Two-electron density-matrix bounds for GaO⁻ at 2.5 Å, (10e, 8o)

The bond is stretched from 1.70 to 2.5 Å. H is the Coulomb Hamiltonian of 10 electrons in the 8 natural orbitals of a ¹A₁ CASSCF/cc-pVDZ solution, with 15 inner orbitals (8 a₁, 1 a₂, 3 b₁, 3 b₂) kept full. This finite model is defined by its integrals in double precision, and its lower bounds say nothing about the continuum.

Orbitals (C2v labels; main atomic weights):
1 (a₁): O 2sσ
2 (a₁): Ga 4sσ
3 (a₁): σ; O 2p 77%, Ga 4p 22%
4 (b₁), 5 (b₂): π; O 2p 80%, Ga 4p 19%
6 (b₁), 7 (b₂): π*; Ga 4p 73%, O 2p 20%
8 (a₁): σ*; Ga 4p 68%, O 2p 19%

The determinant Φ with occupations |22222000⟩ lies at −1997.8838 hartree. E is H's lowest singlet eigenvalue, in millihartree (mEh) from there, and −E will be called the correlation energy. How closely does each positivity condition bound E, and what does it forbid?

Energy bounds are rounded outwards (lower ones down, upper ones up). The gaps and percentages that follow come from the printed numbers, and are rounded down where marked ≥.

⟨H⟩ is linear in the one- and two-electron density matrices (the moments), so its minimum under conditions that every state obeys is a lower bound, here certified in interval arithmetic. The minimizing moments are called the optimum. With annihilators a, occupations n = a†a and their total N, ⟨B†B⟩ ≥ 0 for any linear combination B of monomials aa (D), a†a† (Q) or a†a (G). For aaa (T1) or a†aa (T2), the three-electron terms cancel in ⟨B†B + BB†⟩ ≥ 0. The moments are spin-invariant, and obey the sum rules ⟨X(N − 10)⟩ = ⟨XS_z⟩ = 0 for X = 1 or a†a. So the 10 electrons form 15 singlet and 30 triplet pairs, and the 6 holes 6 and 9. The 352 distinct moments fill blocks of these sizes.
operators | A₁ | A₂ | B₁ | B₂
D, Q, spin 0 | 16 | 4 | 8 | 8
D, Q, spin 1 | 8 | 4 | 8 | 8
G, spin 0 | 24 | 8 | 16 | 16
G, spin 1 | 24 | 8 | 16 | 16
T1, spin 1/2 | 52 | 32 | 42 | 42
T1, spin 3/2 | 12 | 16 | 14 | 14
T2, spin 1/2 | 160 | 96 | 128 | 128
T2, spin 3/2 | 64 | 48 | 56 | 56

H couples Φ by V = 232 mEh to a function with occupations |22211110⟩ that lies Δ = 737 above it, so those two alone reach about Δ/2 − √(V² + Δ²/4) = −67. Full CI (328 ¹A₁ functions) gives a state Ψ with the leading weights |22222000⟩ 0.815, |22211110⟩ 0.036, |22202200⟩ 0.027, |22220020⟩ 0.027, |22112101⟩ 0.022, |22121011⟩ 0.022 and occupations 1.998, 1.985, 1.902, 1.852, 1.852, 0.154, 0.154, 0.102. Ψ proves E ≤ −196.73 and is numerically exact, so a lower bound's gap to that is its own slack. Among cheaper upper bounds, CISD (44 functions) gives −159, CISDT (127 functions) gives −177.4 and CISDTQ (251 functions) gives −188.4.

In the ladder, Pauli caps each spin orbital at one electron. An eigenvalue is the least value of a condition's mean square over B with coefficients of norm 1, and the last column has those below −10⁻⁵ of the next two conditions, at each optimum.
conditions | E ≥ | gap | gap over −E | seconds | eigenvalues
D | −8471 | 8274.27 | 4206% | 0.07 | Q −4.0, G −20
D+Pauli | −5962 | 5765.27 | 2931% | 0.07 | Q −0.99, G −7.3
DQ | −1310 | 1113.27 | 566% | 0.08 | G −1.9, T1 −0.48
DG | −262.8 | 66.07 | 34% | 0.1 | Q −0.19, T1 −0.14
DQG | −213.53 | 16.80 | 8.5% | 0.1 | T1 −0.013, T2 −0.023
DQG+T1 | −210.21 | 13.48 | 6.9% | 0.3 | T2 −0.012
DQG+T2 | −199.63 | 2.90 | 1.5% | 1.7 | –
DQG+T1+T2 | −199.63 | 2.90 | 1.5% | 1.9 | –

D alone lets orbital 1 [O 2sσ] hold 4.91 electrons, and Pauli closes 30% of the D gap.

The D+Pauli optimum violates Q, for example on orbital 2 [Ga 4sσ]. For B = a†₂↑a†₂↓, B†B = (1−n₂↑)(1−n₂↓) = 1 − n₂↑ − n₂↓ + n₂↑n₂↓ has the mean 0.007 in Ψ, but −0.949 in that optimum. In all, Q closes 81% of the D+Pauli gap. Imposing this inequality alone gives E ≥ −5702, or 5.6% of the gain from Q.

The DQ optimum violates G, for example on orbitals 4, 5 [π] and 6, 7 [π*]. Take B₁ = a†₄↑a₆↑ and B₂ = a†₅↓a₇↓.
rounded mean of | Ψ | DQ
B₁†B₁ = (1−n₄↑)n₆↑ = n₆↑ − n₄↑n₆↑ | 0.070 | 0.315
B₂†B₂ = (1−n₅↓)n₇↓ = n₇↓ − n₅↓n₇↓ | 0.070 | 0.315
B₁†B₂ = a†₆↑a₄↑a†₅↓a₇↓ = −a†₅↓a†₆↑a₇↓a₄↑ | 0.035 | −0.534
In the last column the cross term's size exceeds the Cauchy–Schwarz limit √(0.315×0.315) = 0.315. For B = B₁ + B₂, ⟨B†B⟩ = 0.315 + 0.315 − 2×0.534 = −0.438, against 0.210 in Ψ. In all, G closes 98% of the DQ gap. Imposing this 2×2 block alone gains next to nothing. All of G on these 4 orbitals gives E ≥ −1132, or 16% of the gain from G.

The DG optimum violates Q, for example on orbitals 4, 5 [π]. Take B₁ = a†₅↑a†₅↓ and B₂ = a†₄↑a†₄↓.
rounded mean of | Ψ | DG
B₁†B₁ = (1−n₅↑)(1−n₅↓) = 1 − n₅↑ − n₅↓ + n₅↑n₅↓ | 0.038 | 0.023
B₂†B₂ = (1−n₄↑)(1−n₄↓) = 1 − n₄↑ − n₄↓ + n₄↑n₄↓ | 0.038 | 0.023
B₁†B₂ = a₅↓a₅↑a†₄↑a†₄↓ = a†₄↑a†₄↓a₅↓a₅↑ | 0.005 | −0.064
In the last column the cross term's size exceeds the Cauchy–Schwarz limit √(0.023×0.023) = 0.023. For B = B₁ + B₂, ⟨B†B⟩ = 0.023 + 0.023 − 2×0.064 = −0.082, against 0.086 in Ψ. In all, Q closes 75% of the DG gap. Imposing this 2×2 block alone gives E ≥ −262.5, or 0.6% of the gain from Q. All of Q on these 2 orbitals gives E ≥ −262.3, or 1.0% of that gain.

The DQG optimum violates T1, for example on orbitals 2 [Ga 4sσ], 4, 5 [π] and 6, 7 [π*]. Take B₁ = a₅↑a₄↑a₂↓ and B₂ = a₇↑a₆↑a₂↓ (braces are anticommutators).
rounded mean of | Ψ | DQG
{B₁†, B₁} = n₂↓n₄↑n₅↑ + (1−n₂↓)(1−n₄↑)(1−n₅↑) = 1 − n₂↓ − n₄↑ − n₅↑ + n₂↓n₄↑ + n₂↓n₅↑ + n₄↑n₅↑ | 0.8598 | 0.8370
{B₂†, B₂} = n₂↓n₆↑n₇↑ + (1−n₂↓)(1−n₆↑)(1−n₇↑) | 0.0156 | 0.0026
{B₁†, B₂} = [n₂↓ + (1−n₂↓)]a†₄↑a†₅↑a₇↑a₆↑ = a†₄↑a†₅↑a₇↑a₆↑ | −0.0684 | −0.0724
In the last column the cross term's size exceeds the Cauchy–Schwarz limit √(0.8370×0.0026) = 0.0466. For B = B₁ + 8B₂, ⟨B†B + BB†⟩ = 0.8370 + 64×0.0026 − 16×0.0724 = −0.1550, against 0.7638 in Ψ. In all, T1 closes 20% of the DQG gap. Imposing this 2×2 block alone gives E ≥ −213.44, or 2.7% of the gain from T1. All of T1 on these 5 orbitals gives E ≥ −212.57, or 29% of that gain.

The DQG optimum violates T2, for example on orbitals 2 [Ga 4sσ], 4, 5 [π] and 6, 7 [π*]. Take B₁ = a†₆↓a₅↑a₂↑, B₂ = a†₂↓a₇↑a₄↑ and B₃ = a†₄↓a₇↑a₂↑, with {B₁†, B₂} = 0.
rounded mean of | Ψ | DQG
{B₁†, B₁} = n₂↑n₅↑(1−n₆↓) + (1−n₂↑)(1−n₅↑)n₆↓ = n₆↓ + n₂↑n₅↑ − n₂↑n₆↓ − n₅↑n₆↓ | 0.868 | 0.850
{B₂†, B₂} = (1−n₂↓)n₄↑n₇↑ + n₂↓(1−n₄↑)(1−n₇↑) | 0.060 | 0.077
{B₃†, B₃} = n₂↑(1−n₄↓)n₇↑ + (1−n₂↑)n₄↓(1−n₇↑) | 0.025 | 0.018
{B₁†, B₃} = −[n₂↑ + (1−n₂↑)]a†₄↓a†₅↑a₇↑a₆↓ = −a†₄↓a†₅↑a₇↑a₆↓ | 0.109 | 0.128
{B₂†, B₃} = −[n₇↑ + (1−n₇↑)]a†₄↑a†₄↓a₂↓a₂↑ = −a†₄↑a†₄↓a₂↓a₂↑ | −0.008 | −0.016
For B = B₁ − B₂ − 6B₃, the last column gives ⟨B†B + BB†⟩ = 0.850 + 0.077 + 36×0.018 − 12×0.128 − 12×0.016 = −0.153, against 0.424 in Ψ. In all, T2 closes 83% of the DQG gap. Imposing this 3×3 block alone gives E ≥ −213.50, or 0.2% of the gain from T2. All of T2 on these 5 orbitals gives E ≥ −212.34, or 8.6% of that gain.

The DQG+T1 optimum violates T2, for example on orbitals 2 [Ga 4sσ], 3 [σ] and 8 [σ*]. Take B₁ = a†₂↓a₈↑a₃↑ and B₂ = a†₂↓a₃↑a₂↑.
rounded mean of | Ψ | DQG+T1
{B₁†, B₁} = (1−n₂↓)n₃↑n₈↑ + n₂↓(1−n₃↑)(1−n₈↑) = n₂↓ − n₂↓n₃↑ − n₂↓n₈↑ + n₃↑n₈↑ | 0.0046 | 0.0073
{B₂†, B₂} = n₂↑(1−n₂↓)n₃↑ + (1−n₂↑)n₂↓(1−n₃↑) | 0.0004 | 0.0000
{B₁†, B₂} = −[(1−n₂↓)n₃↑ − n₂↓(1−n₃↑)]a†₈↑a₂↑ = (n₂↓ − n₃↑)a†₈↑a₂↑ | 0.0003 | 0.0027
In the last column B₂ has a mean square of about zero, which by Cauchy–Schwarz leaves no room for such a cross term. For B = B₁ − 2B₂, ⟨B†B + BB†⟩ = 0.0073 + 4×0.0000 − 4×0.0027 = −0.0035, against 0.0050 in Ψ. In all, T2 closes 78% of the DQG+T1 gap. Imposing this 2×2 block alone gives E ≥ −210.19, or 0.2% of the gain from T2. All of T2 on these 3 orbitals gives E ≥ −210.04, or 1.6% of that gain.

The optima's moments, here and above, are uncertified. In this selection, n with no arrow counts both spins, and S is an orbital's spin.
rounded mean of | Ψ | DQG+T1+T2 | DQG+T1 | DQG | DQ
n₁ | 1.998 | 1.998 | 1.998 | 1.998 | 1.996
n₂ | 1.985 | 1.984 | 1.980 | 1.968 | 1.664
n₃ | 1.902 | 1.894 | 1.890 | 1.888 | 1.325
n₄, n₅ | 1.852 | 1.846 | 1.829 | 1.828 | 1.119
n₆, n₇ | 0.154 | 0.161 | 0.180 | 0.187 | 0.886
n₈ | 0.102 | 0.110 | 0.115 | 0.116 | 1.005
a†₆↑a†₆↓a₄↓a₄↑ | −0.163 | −0.164 | −0.188 | −0.191 | −0.124
a†₈↑a†₈↓a₃↓a₃↑ | −0.124 | −0.134 | −0.144 | −0.153 | −0.290
a†₆↑a†₆↓a₂↓a₂↑ | −0.046 | −0.047 | −0.055 | −0.067 | −0.010
S₄·S₆ | −0.043 | −0.042 | −0.045 | −0.040 | 0.061
S₃·S₈ | −0.034 | −0.031 | −0.037 | −0.034 | −0.011

So −199.63 ≤ E ≤ −196.73. CISD provably holds at least 159/213.53 ≥ 74.4% of the correlation energy by DQG, and 159/199.63 ≥ 79.6% by DQG+T1+T2.